Closed-walk bounds for the Γ-matrix Kitaev model on a bond-depleted square lattice, K = (1, 1, 1, 1)

Spins 3/2, each with five anticommuting Hermitian matrices Γ that square to 1, sit on an infinite square lattice with 1/3 of its bonds removed. Its 2D cell has six sites (A, B1, B2, C1, C2, D), and B1(−1,0) is B1 shifted by (−1,0) cells. Each cell's eight bonds form four symmetry classes:
class 1, K₁ = 1: B1–C1, B2–C2 (making dimers)
class 2, K₂ = 1: A–B1(−1,0), A–B2 (making three-site paths)
class 3, K₃ = 1: C1–D, C2–D(0,−1) (making three-site paths)
class 4, K₄ = 1: A–B1, A–B2(−1,0) (making three-site paths)
A site uses a different Γ for each of its bonds in H = Σ K ΓᵢΓⱼ. Bound the ground-state energy per site, e, without assuming a flux sector.

Bounds are rounded outwards (lower ones down, upper ones up), and any percentage after “over” down. Gaps come from the printed bounds.

Kitaev's mapping turns H into free Majorana fermions with conserved bond signs uᵢⱼ = −uⱼᵢ = ±1. For the best signs, e = −⟨|ε|⟩/2, averaged over the eigenvalues ε of Mᵢⱼ = iKuᵢⱼ. Row sums show |ε| ≤ 4. The moments μₙ = ⟨εⁿ⟩ count closed walks, and odd loops cancel against their reverses. Let w₁ be the mean product of iu around these loops, from −1 (π flux) to 1:
w₁: A–B1–A(1,0)–B2, one square a cell
With ΣK² = 4 at A, 3 at B1, 2 at C1 and 2 at D,
  μ₂ = 8/3
  μ₄ = 38/3 + (4/3)w₁
  μ₆ = 224/3 + 20w₁
  μ₈ = 494 + (664/3)w₁ + (16/3)v
where −1 ≤ v ≤ 1 averages the one further loop a cell that 8 steps can trace.

Cauchy–Schwarz gives e ≥ −√μ₂/2 ≥ −0.8165. An even polynomial that touches t = |ε| from above at 1 and 5/2 uses more:
  1475 + 2211t² − 272t⁴ + 16t⁶ − 3430t = (t − 1)²(2t − 5)²(59 + 28t + 4t²) ≥ 0.
Averaging gives 3430⟨|ε|⟩ ≤ 15361/3 − (128/3)w₁, which is at most 5163, at w₁ = −1. So e ≥ −5163/6860 > −0.7527.

For a trial sector, take u = 1 along each bond as listed, but −1 on A–B1, repeated in every cell. Then w₁ = −1, and this sector has μ₄ = 34/3 and μ₆ = 164/3. Hölder's inequality gives e ≤ −√(μ₂³/μ₄)/2 ≤ −0.6467, and polynomials under |ε| of degree 8, 12, 16, 20 and 60 give −0.7014, −0.7194, −0.7251, −0.7277 and −0.7310. An uncertified band sum is −0.7312.

Any even polynomial above |ε| on [0, 4] bounds e from below once every loop is given its worst flux. A linear program picks one of each degree, and Sturm's theorem checks it. The last two columns describe the uncertified optimum, and like the gap they use the loop relations.
degree | loop types | e ≥ | with loop relations | relative gap to −0.7310 | touches at t | w₁
2 | 0 | −0.8165 | −0.8165 | 12% | 1.6 | –
4 | 1 | −0.7952 | −0.7952 | 8.8% | 1.5, 4.0 | −1
6 | 1 | −0.7490 | −0.7490 | 2.5% | 1.0, 2.3 | −0.70
8 | 2 | −0.7484 | −0.7461 | 2.1% | 0.9, 2.2, 4.0 | −0.91
10 | 2 | −0.7382 | −0.7382 | 0.98% | 0.7, 1.9, 2.5 | −0.88
12 | 5 | −0.7371 | −0.7365 | 0.75% | 0.7, 1.8, 2.4, 4.0 | −0.88
14 | 7 | −0.7340 | −0.7338 | 0.38% | 0.5, 1.5, 2.3, 2.7 | −0.99
16 | 18 | −0.7340 | −0.7336 | 0.36% | 0.5, 1.5, 2.3, 2.5, 4.0 | −0.99
18 | 34 | −0.7336 | −0.7329 | 0.26% | 0.5, 1.3, 1.7, 2.3, 2.9 | −0.99
20 | 81 | −0.7336 | −0.7328 | 0.25% | 0.5, 1.1, 1.6, 2.3, 2.9 | −1.00
The 4646 loop relations at degree 20 are among the linear inequalities that follow when two loops' signs fix that of a third.

The best lower bound is the table's entry for degree 20 with loop relations, from a separate polynomial that isn't printed. So −0.7328 ≤ e ≤ −0.7310. At degree 20 with the loop relations, w₁ ≥ −0.77 would force e ≥ −0.7308, so over 88% of those squares have π flux.